The order of the low levels of CBe⁸⁺ at R = 0.6 bohr

Two electrons move in the continuum around fixed nuclei: C and Be are a distance R apart, where R = 0.6. In atomic units Ĥ = h₁ + h₂ + 1/r₁₂, with h = −∇²/2 − 6/r_C − 4/r_Be. Energies omit the nuclear repulsion, 24/0.6 = 40. The point group is C∞v, of whose rotations about the z axis only multiples of 45° are used to sort the states. Levels are numbered 1¹Σ⁺, 2¹Σ⁺, … in each sector. How much of their order can be proved?

Bounds are rounded outwards (lower ones down, upper ones up). Gaps come from the printed numbers.

The states of h below −3.9 are counted by the eigenvalues above 1 of its Birman–Schwinger kernel. Expanding that in 1300 Sturmians, with a bound on the rest, shows that eigenvalue number 15 is at most 0.952, so there are only 14: 6×σ + 3×π + δ. Gaussian orbitals |i⟩ approximate those, and 3×σ + 2×π more allow for correlation. Bounds on their residuals prove h ≥ Σ eᵢ|i⟩⟨i| − 3.9(1 − P), where P projects on all 21. These are the main ones used below, with their radius about the centre of charge, their mean inverse distance from each kind of centre (which shows where they sit) and their e:

orbital | √⟨r²⟩ | ⟨1/r_C⟩ | ⟨1/r_Be⟩ | e
1σ | 0.353 | 5.73 | 1.95 | −25.026
2σ | 0.502 | 2.26 | 4.20 | −16.206
1π | 0.708 | 1.78 | 1.53 | −9.784
3σ | 0.969 | 1.66 | 1.09 | −8.287
4σ | 0.94 | 1.45 | 1.51 | −6.407
5σ | 1.3 | 1.04 | 1.33 | −6.161

Without repulsion a configuration has its bare energy, the sum of its e. A state with an electron outside P is only known to lie above −25.026 − 3.9 = −28.926, a ceiling on every bound from these orbitals. Bazley's projection restores part of the repulsion: by Cauchy–Schwarz, 1/r₁₂ is at least the operator that is (Q r₁₂ Q)⁻¹ on a set Q of configurations and 0 elsewhere, so that replacement lowers every level. Here Q holds all 441 products, and the true Ĥ in the same space gives upper bounds (5.8 s). Each gap is relative to the level's distance below the one-electron ion at −25.025.

level | leading configuration (uncertified) | its bare energy | lower | upper | gap
1¹Σ⁺ | (1σ)² 98% | −25.026 − 25.026 = −50.052 | −46.958 | −46.649 | 1.4%
1³Σ⁺ | 1σ 2σ over 99% | −25.026 − 16.206 = −41.232 | −39.640 | −39.610 | 0.21%
2¹Σ⁺ | 1σ 2σ 98% | −25.026 − 16.206 = −41.232 | −39.068 | −38.879 | 1.4%
1³Π | 1σ 1π 99% | −25.026 − 9.784 = −34.810 | −33.324 | −33.278 | 0.56%
1¹Π | 1σ 1π 98% | −25.026 − 9.784 = −34.810 | −33.144 | −33.032 | 1.4%
2³Σ⁺ | 1σ 3σ 99% | −25.026 − 8.287 = −33.313 | −32.075 | −32.048 | 0.38%
3¹Σ⁺ | 1σ 3σ 97% | −25.026 − 8.287 = −33.313 | −31.918 | −31.830 | 1.3%
3³Σ⁺ | 1σ 5σ 81% | −25.026 − 6.161 = −31.187 | −30.334 | −30.278 | 1.1%
4¹Σ⁺ | 1σ 5σ 65% | −25.026 − 6.161 = −31.187 | −30.296 | −30.188 | 2.1%
5¹Σ⁺ | 1σ 4σ 54% | −25.026 − 6.407 = −31.433 | −30.251 | −30.113 | 2.7%
4³Σ⁺ | 1σ 4σ 81% | −25.026 − 6.407 = −31.433 | −30.218 | −30.124 | 1.8%

The same calculation puts every other level at −30.006 or above, so exactly 5·1 + 1·2 + 4·3 + 1·6 = 25 states lie lower, counting each level's spin and spatial degeneracy. The proved order is 1¹Σ⁺ < 1³Σ⁺ < 2¹Σ⁺ < 1³Π < 1¹Π < 2³Σ⁺ < 3¹Σ⁺ < {3³Σ⁺, 4¹Σ⁺, 5¹Σ⁺, 4³Σ⁺}, with chains of overlapping enclosures in braces. Within braces, 3³Σ⁺ lies below 5¹Σ⁺ and 4³Σ⁺. Repulsion puts 3³Σ⁺ below 4³Σ⁺, although 1σ 5σ starts 0.246 above 1σ 4σ.

Separate Temple–Lehmann bounds with correlated Gaussians narrow 1¹Σ⁺ to [−46.6626456, −46.6626133], 1³Σ⁺ to [−39.612642, −39.612537], 2¹Σ⁺ to [−38.89155, −38.89119] and 1³Π to [−33.28513, −33.28352].

Where one configuration makes up at least half of both a triplet and a singlet of the same symmetry, the best of these enclosures test Hund's rule. The means are those of the pure configuration in each spin:

configuration | levels | ⟨r₁₂⟩ | ⟨1/r₁₂⟩ | singlet − triplet | lower level
1σ 2σ | 1³Σ⁺, 2¹Σ⁺ | 0.692, 0.580 | 1.64, 2.38 | [0.720987, 0.721452] | triplet
1σ 1π | 1³Π, 1¹Π | 0.753, 0.692 | 1.57, 1.88 | [0.13952, 0.25313] | triplet
1σ 3σ | 2³Σ⁺, 3¹Σ⁺ | 0.907, 0.886 | 1.30, 1.57 | [0.130, 0.245] | triplet
1σ 5σ | 3³Σ⁺, 4¹Σ⁺ | 1.27, 1.27 | 0.938, 1.03 | [−0.018, 0.146] | undecided
1σ 4σ | 4³Σ⁺, 5¹Σ⁺ | 0.944, 0.929 | 1.30, 1.46 | [−0.127, 0.105] | undecided